Ising model on the hcp lattice, with J₁, J₁′, J₂, J₃, J₅ and h

The infinite hcp lattice consists of the integer points (x, y, z) with x − y ≡ 0 mod 3 for even z and x − y ≡ 1 mod 3 for odd z, with metric R² = x² + xy + y² + 2z². Each site has a spin σ = ±1, and H = Σ J σᵢσⱼ − Σ h σᵢ, counting each pair once, with couplings labelled by symmetry class.

class | R² | example | pairs per site
1 | 3 | (0,0,0) to (1,1,0), Δz = 0 | 3
1′ | 3 | (0,0,0) to (1,0,1), Δz = ±1 | 3
2 | 6 | (0,0,0) to (0,2,1) | 3
3 | 8 | (0,0,0) to (0,0,2) | 1
5 | 11 | (0,0,0) to (1,1,2) | 6

Bound the ground-state energy per site, E₀, for (J₁, J₁′, J₂, J₃, J₅, h) = (4, 1, −1, 2, −2, 4), (6, 6, 1, 2, −1, 4), (6, 3, −1, 2, 1, 27) and (3, −1, 1, 2, 1, 14).

With spatial averages M = ⟨σ⟩ and C = ⟨σᵢσⱼ⟩, the energy per site is E = 3J₁C₁ + 3J₁′C₁′ + 3J₂C₂ + J₃C₃ + 6J₅C₅ − hM. An inequality that holds in every state of a small cluster can be averaged over all the cluster's symmetry images. That makes it a linear constraint on these moments in any configuration, periodic or not. Below, a, b, c, … are the values on a cluster's sites, in order, and brackets give the classes of their pairs. Each step adds a constraint that the last optimum violates, and minimizes E again. The steps were picked from a wider search, with the final certificate known.

For (4, 1, −1, 2, −2, 4), E = −4M + 12C₁ + 3C₁′ − 3C₂ + 2C₃ − 12C₅. Term by term, E ≥ −36 at the moments (M, C₁, C₁′, C₂, C₃, C₅) = (1, −1, −1, 1, −1, 1).
On the pair a (0,0,0), b (0,0,2) [in class 3], L₁ = ⟨(1−a)(1−b)⟩ = 1 − 2M + C₃ ≥ 0. It was −2 at the last optimum; now linear programming gives E ≥ −32 at (1, −1, −1, 1, 1, 1).
On (0,0,0), (1,1,0) [in class 1], L₂ = ⟨(1−a)(1−b)⟩ = 1 − 2M + C₁ ≥ 0. It was −2, but (0, −1, −1, 1, −1, 1) still reaches −32.
On the triangle a (0,0,0), b (−1,2,0), c (1,1,2) [ab in class 1; ac, bc in 5], ⟨(a+b−c)²⟩ = 3 + 2C₁ − 4C₅ ≥ 1, as the sum is odd, so L₃ = 1 + C₁ − 2C₅ ≥ 0. It was −2; now E ≥ −20 at (0, −1, −1, 1, −1, 0).
On (0,0,0), (1,1,0), (−1,2,0) [all pairs in class 1], (a+b+c)² ≥ 1 gives L₄ = 1 + 3C₁ ≥ 0. It was −2; now E ≥ −16 at (1/3, −1/3, −1, 1, −1/3, 1/3).
On (0,2,−1), (0,0,0), (1,0,1) [bc in 1′; ab in 2; ac in 5], (b+c−a)² ≥ 1 gives L₅ = 1 + C₁′ − C₂ − C₅ ≥ 0. It was −4/3; now E ≥ −12 at (1/3, −1/3, −1, −1/3, −1/3, 1/3).
On (0,0,0), (1,0,1), (0,0,2) [ab, bc in 1′; ac in 3], (a+b+c)² ≥ 1 gives L₆ = 1 + 2C₁′ + C₃ ≥ 0. It was −4/3, but (1/3, −1/3, −1/3, 1/3, −1/3, 1/3) still reaches −12.
On the tetrahedron a (1,0,−1), b (0,0,0), c (1,1,0), d (1,0,1) [bc in 1; ab, ac, bd, cd in 1′; ad in 3], ⟨(a+b+c+d−1)²⟩ = 5 − 8M + 2C₁ + 8C₁′ + 2C₃ ≥ 1, so L₇ = 2 − 4M + C₁ + 4C₁′ + C₃ ≥ 0. It was −4/3, but (1/3, −1/3, 0, 2/3, −1/3, 1/3) still reaches −12.
On (0,0,0), (0,2,1), (0,0,2) [ab, bc in 2; ac in 3], (a−b+c)² ≥ 1 gives L₈ = 1 − 2C₂ + C₃ ≥ 0. It was −2/3; now E ≥ −100/9 at (1/3, −1/3, −1/9, 5/9, 1/9, 1/3).
On the regular tetrahedron a (2,−1,0), b (0,0,0), c (1,1,0), d (1,0,1) [ab, ac, bc in 1; ad, bd, cd in 1′], ⟨(a+b+c+d−1)²⟩ = 5 − 8M + 6C₁ + 6C₁′ ≥ 1, so L₉ = 2 − 4M + 3C₁ + 3C₁′ ≥ 0. It was −2/3; now E ≥ −54/5 at (1/5, −1/3, −1/15, 1/5, −3/5, 1/3).
The certificate is E + 54/5 = (1/5)L₁ + 6L₃ + (13/10)L₄ + (3/10)L₇ + (3/2)L₈ + (3/5)L₉, in which no term is negative. From above, a search of periodic cells suggests σ = −1 only where 2x − z ≡ 0, 1 mod 5 (10-site cell). Per cell 20 of 30, 16 of 30, 12 of 30, 8 of 10 and 20 of 60 pairs are antiparallel, which matches the optimum, so E₀ = −54/5.
Relative to the ordering energy (a uniformly random configuration’s energy minus this one’s), 54/5, the gap went 233%, 196%, 196%, 85%, 48%, 11%, 11%, 11%, 2.9%, 0, and dropping one constraint reopens it to 0.82% (L₁), 67% (L₃), 20% (L₄), 0.53% (L₇), 11% (L₈) or 2.9% (L₉). As C₁′ = −1/15 − (2/5)L₁ + (1/15)L₄ + (2/5)L₇ − (1/5)L₉, any configuration within ε of E₀ has −1/15 − 2ε ≤ C₁′ ≤ −1/15 + (4/3)ε.

For (6, 6, 1, 2, −1, 4), E = −4M + 18C₁ + 18C₁′ + 3C₂ + 2C₃ − 6C₅. With L₁ to L₉, E ≥ −25 at (−1/2, −1/3, −1, −1, 1, 1/3).
On (0,0,0), (1,1,0), (1,0,1) [ab in 1; ac, bc in 1′], (a+b+c)² ≥ 1 gives L₁₀ = 1 + C₁ + 2C₁′ ≥ 0. It was −4/3; now E ≥ −53/3 at (0, −1/3, −1/3, −1, −1/3, 1/3).
On the sites of L₈, (a+b+c)² ≥ 1 gives L₁₁ = 1 + 2C₂ + C₃ ≥ 0. It was −4/3; now E ≥ −47/3 at (0, −1/3, −1/3, −1/3, −1/3, 1/3).
On a (0,0,0), b (1,1,0), c (−1,2,0), d (1,0,1), e (0,2,1) [ab, ac, bc, de in 1; ad, bd, be, ce in 1′; ae, cd in 2], ⟨(a+b+c+d+e)²⟩ = 5 + 8C₁ + 8C₁′ + 4C₂ ≥ 1, so L₁₂ = 1 + 2C₁ + 2C₁′ + C₂ ≥ 0. It was −2/3; now E ≥ −41/3 at (0, −1/3, −1/3, 1/3, −1/3, 1/3).
On the triangular bipyramid a (1,0,−1), b (2,−1,0), c (0,0,0), d (1,1,0), e (1,0,1) [bc, bd, cd in 1; ab, ac, ad, be, ce, de in 1′; ae in 3], ⟨(a+b+c+d+e)²⟩ = 5 + 6C₁ + 12C₁′ + 2C₃ ≥ 1, so L₁₃ = 2 + 3C₁ + 6C₁′ + C₃ ≥ 0. It was −4/3; now E ≥ −59/5 at (1/5, −1/3, −1/15, −1/5, −3/5, 1/3).
On the regular octahedron a (0,0,0), b (1,1,0), c (−1,2,0), d (1,0,1), e (−1,1,1), f (0,2,1) [ab, ac, bc, de, df, ef in 1; ad, ae, bd, bf, ce, cf in 1′; af, be, cd in 2], ⟨(a+b+c+d+e+f−1)²⟩ = 7 − 12M + 12C₁ + 12C₁′ + 6C₂ ≥ 1, so L₁₄ = 1 − 2M + 2C₁ + 2C₁′ + C₂ ≥ 0. It was −2/5; now E ≥ −11 at (0, −1/3, −1/3, 1/3, 1, 1/3).
The certificate is E + 11 = 3L₃ + L₄ + L₁₂ + 2L₁₃ + 2L₁₄. Take σ = −1 only where 2x − z ≡ 0, 2, 5 mod 6 (6-site cell). Per cell 12 of 18, 10 of 18, 10 of 18, 4 of 6 and 12 of 36 pairs are antiparallel, and the moments are (0, −1/3, −1/9, −1/9, −1/3, 1/3), so E₀ = −11.
Relative to the ordering energy, 11, the gap went 127%, 61%, 42%, 24%, 7.3%, 0, and dropping one constraint reopens it to 36% (L₃), 12% (L₄), 12% (L₁₂), 24% (L₁₃) or 7.3% (L₁₄). The simpler choice of σ = −1 only where z ≡ 0 mod 2 (2-site cell) has moments (0, 1, −1, −1, 1, 1), so the certificate's nonzero term is L₄ = 4, and it lies 4 above the lower bound.

For (6, 3, −1, 2, 1, 27), E = −27M + 18C₁ + 9C₁′ − 3C₂ + 2C₃ + 6C₅. With L₁ to L₁₄, E ≥ −65/3 at (1/3, −1/3, 1/9, 1/3, −1/3, −1).
On the tetrahedron a (0,0,0), b (1,1,0), c (1,0,1), d (2,−1,2) [ab in 1; ac, bc, cd in 1′; ad, bd in 5], ⟨(a+b+c+d−1)²⟩ = 5 − 8M + 2C₁ + 6C₁′ + 4C₅ ≥ 1, so L₁₅ = 2 − 4M + C₁ + 3C₁′ + 2C₅ ≥ 0. It was −4/3; now E ≥ −53/3 at (1/3, −1/3, 1/9, 1/3, −1/3, −1/3).
On a (0,0,0), b (1,1,0), c (1,0,1), d (2,−1,2), e (0,0,2) [ab, de in 1; ac, bc, cd, ce in 1′; ae in 3; ad, bd, be in 5], ⟨(a+b+c+d+e−2)²⟩ = 9 − 20M + 4C₁ + 8C₁′ + 2C₃ + 6C₅ ≥ 1, so L₁₆ = 4 − 10M + 2C₁ + 4C₁′ + C₃ + 3C₅ ≥ 0. It was −8/9; now E ≥ −155/9 at (1/3, −1/3, 1/9, 7/9, 5/9, −1/3).
On a (0,0,0), b (1,1,0), c (−1,2,0), d (1,0,1), e (−1,1,1), f (0,2,1), g (0,0,2), k (1,1,2) [ab, ac, bc, de, df, ef, gk in 1; ad, ae, bd, bf, ce, cf, dg, dk, eg, fk in 1′; af, be, cd, ek, fg in 2; ag, bk in 3; ak, bg, cg, ck in 5], ⟨(a+b+c−d−e−f+g+k−1)²⟩ = 9 − 4M + 14C₁ − 20C₁′ − 10C₂ + 4C₃ + 8C₅ ≥ 1, so L₁₇ = 4 − 2M + 7C₁ − 10C₁′ − 5C₂ + 2C₃ + 4C₅ ≥ 0. It was −38/9; now E ≥ −777/53 at (19/53, −15/53, 5/53, 5/53, 33/53, −15/53).
On a (2,−1,0), b (0,0,0), c (1,1,0), d (−1,2,0), e (1,0,1), f (0,0,2), g (1,1,2), add these lines, whose means follow the arrows:
  −3(a + b + c + d + f + g) → −18M
  ab + ac + bc + bd + cd + fg → 6C₁
  ae → C₁′
  −de → −C₂
  bf + cg → 2C₃
  af + ag + bg + cf + df + dg → 6C₅
Over 2⁷ states the least sum is −8, so L₁₈ = 8 − 18M + 6C₁ + C₁′ − C₂ + 2C₃ + 6C₅ ≥ 0. It was −32/53; now E ≥ −29/2 at (1/2, 0, 0, 1, 1, 0).
The certificate is E + 29/2 = (7/120)L₈ + (899/240)L₉ + (7/12)L₁₅ + (17/120)L₁₆ + (119/240)L₁₇ + (97/240)L₁₈. Take σ = −1 only at (0,0,0), (0,2,1), with periods (0,0,2), (2,2,0), (−2,4,0) (8-site cell, D0₁₉ order). Per cell 12 of 24, 12 of 24, 0 of 24, 0 of 8 and 24 of 48 pairs are antiparallel, which matches the optimum, so E₀ = −29/2.
Relative to the ordering energy, 29/2, the gap went 49%, 22%, 19%, 1.1%, 0, and dropping one constraint reopens it to 19% (L₉), 2.3% (L₁₅), 0.29% (L₁₆), 12% (L₁₇) or 1.1% (L₁₈). Dropping just L₈ costs nothing. The simpler choice of σ = −1 only where y ≡ 0 mod 3 (6-site cell) has moments (1/3, −1/3, 1/9, 1/9, 1, −1/3), so the certificate's nonzero terms are L₈ = 16/9 and L₁₆ = 4/9, and it lies (7/120)·(16/9) + (17/120)·(4/9) = 1/6 above the lower bound.

For (3, −1, 1, 2, 1, 14), E = −14M + 9C₁ − 3C₁′ + 3C₂ + 2C₃ + 6C₅. With L₁ to L₁₈, E ≥ −3161/229 at (50/229, −59/229, 109/229, −1, 1, −1).
On the sites of L₃, (a+b+c)² ≥ 1 gives L₁₉ = 1 + C₁ + 2C₅ ≥ 0. It was −288/229; now E ≥ −373/28 at (27/56, −1/28, 11/14, −1, 1, −27/56).
On a (2,−1,0), b (0,0,0), c (1,1,0), d (1,0,1), e (2,−1,2), f (0,0,2), g (1,1,2) [ab, ac, bc, ef, eg, fg in 1; ad, bd, cd, de, df, dg in 1′; ae, bf, cg in 3; af, ag, be, bg, ce, cf in 5], ⟨(a+b+c−d+e+f+g−2)²⟩ = 11 − 20M + 12C₁ − 12C₁′ + 6C₃ + 12C₅ ≥ 1, so L₂₀ = 5 − 10M + 6C₁ − 6C₁′ + 3C₃ + 6C₅ ≥ 0. It was −65/14; now E ≥ −135/14 at (9/14, 2/7, 5/14, −1, 1, −4/21).
On a (2,−1,0), b (0,0,0), c (3,0,0), d (1,1,0), e (−1,2,0), f (2,2,0), g (0,3,0), k (1,0,1), l (2,1,1), m (0,2,1), o (2,−1,2), p (0,0,2), r (3,0,2), s (1,1,2), t (−1,2,2), u (2,2,2), v (0,3,2), add:
  −7(a + b + c + e + f + g + o + p + r + t + u + v) − 12(d + k + l + m + s) → −144M
  6(kl + km + lm) + 3(ad + bd + cd + de + df + dg + os + ps + rs + st + su + sv) + 2(ab + ac + be + cf + eg + fg + op + or + pt + ru + tv + uv) → 78C₁
  3(al + bm + ck + ek + fm + gl + kr + kt + lo + lv + mp + mu) → 36C₂
  8ds + 2(ao + bp + cr + et + fu + gv) → 20C₃
  3(as + bs + cs + do + dp + dr + dt + du + dv + es + fs + gs) + 2(ap + ar + bo + bt + co + cu + ep + ev + fr + fv + gt + gu) → 60C₅
Over 2¹⁷ states the least sum is −70, so L₂₁ = 35 − 72M + 39C₁ + 18C₂ + 10C₃ + 30C₅ ≥ 0. It was −97/7; now E ≥ −9 at (1/3, −1/3, 7/9, −1, 1, 1/3).
On a cluster of 17 sites, optimized weights (not listed), checked on all 2¹⁷ states, give L₂₂ = 49 − 88M + 57C₁ − 24C₁′ + 18C₂ + 12C₃ + 36C₅ ≥ 0. It was −12; now E ≥ −224/29 at (4/87, −1/3, 64/261, −19/29, 9/29, −1/3).
On a (1,0,−1), b (2,1,−1), c (0,2,−1), d (2,−1,0), e (0,0,0), f (3,0,0), g (1,1,0), k (−1,2,0), l (2,2,0), m (0,3,0), o (3,−1,1), p (1,0,1), r (−1,1,1), s (2,1,1), t (0,2,1), u (1,3,1), v (1,1,2), add:
  −4(d + e + f + k + l + m + o + r + u) − 5(a + b + c + p + s + t) − 6(g + v) → −78M
  3(ab + ac + bc + ps + pt + st) + 2(de + df + dg + eg + ek + fg + fl + gk + gl + gm + km + lm + op + os + pr + rt + su + tu) → 54C₁
  2(do + er + fo + kr + lu + mu) → 12C₁′
  2(go + gr + gu + ov + rv + uv) + af + ak + bd + bm + ce + cl + ds + et + fp + kp + lt + ms → 24C₂
  4gv + 3(ap + bs + ct) → 13C₃
  3(as + at + bp + bt + cp + cs) + 2(ao + ar + bo + bu + cr + cu + dv + ev + fv + kv + lv + mv) → 42C₅
Over 2¹⁷ states the least sum is −41, so L₂₃ = 41 − 78M + 54C₁ + 12C₁′ + 24C₂ + 13C₃ + 42C₅ ≥ 0. It was −10/3; now E ≥ −23/3 at (1/3, −1/3, 1/9, 1/9, 1, −1/3).
The certificate is E + 23/3 = (1/58)L₁₉ + (5/174)L₂₀ + (1/58)L₂₁ + (11/87)L₂₂ + (1/58)L₂₃. Take σ = −1 only where y ≡ 0 mod 3 (6-site cell). Per cell 12 of 18, 8 of 18, 8 of 18, 0 of 6 and 24 of 36 pairs are antiparallel, which matches the optimum, so E₀ = −23/3.
Relative to the ordering energy, 23/3, the gap went 80%, 74%, 26%, 17%, 0.75%, 0, and dropping one constraint reopens it to 0.11% (L₁₉), 0.76% (L₂₀), 1.5% (L₂₁), 17% (L₂₂) or 0.75% (L₂₃). The simpler choice of σ = −1 only where x + y + z ≡ 0 mod 2 (4-site cell) has moments (0, −1/3, 1/3, −1, 1, −1/3), so the certificate's nonzero terms are L₂₀ = 2, L₂₁ = 4, L₂₂ = 4 and L₂₃ = 2, and it lies (5/174)·2 + (1/58)·4 + (11/87)·4 + (1/58)·2 = 2/3 above the lower bound.

The searches whose results were kept took 4 s.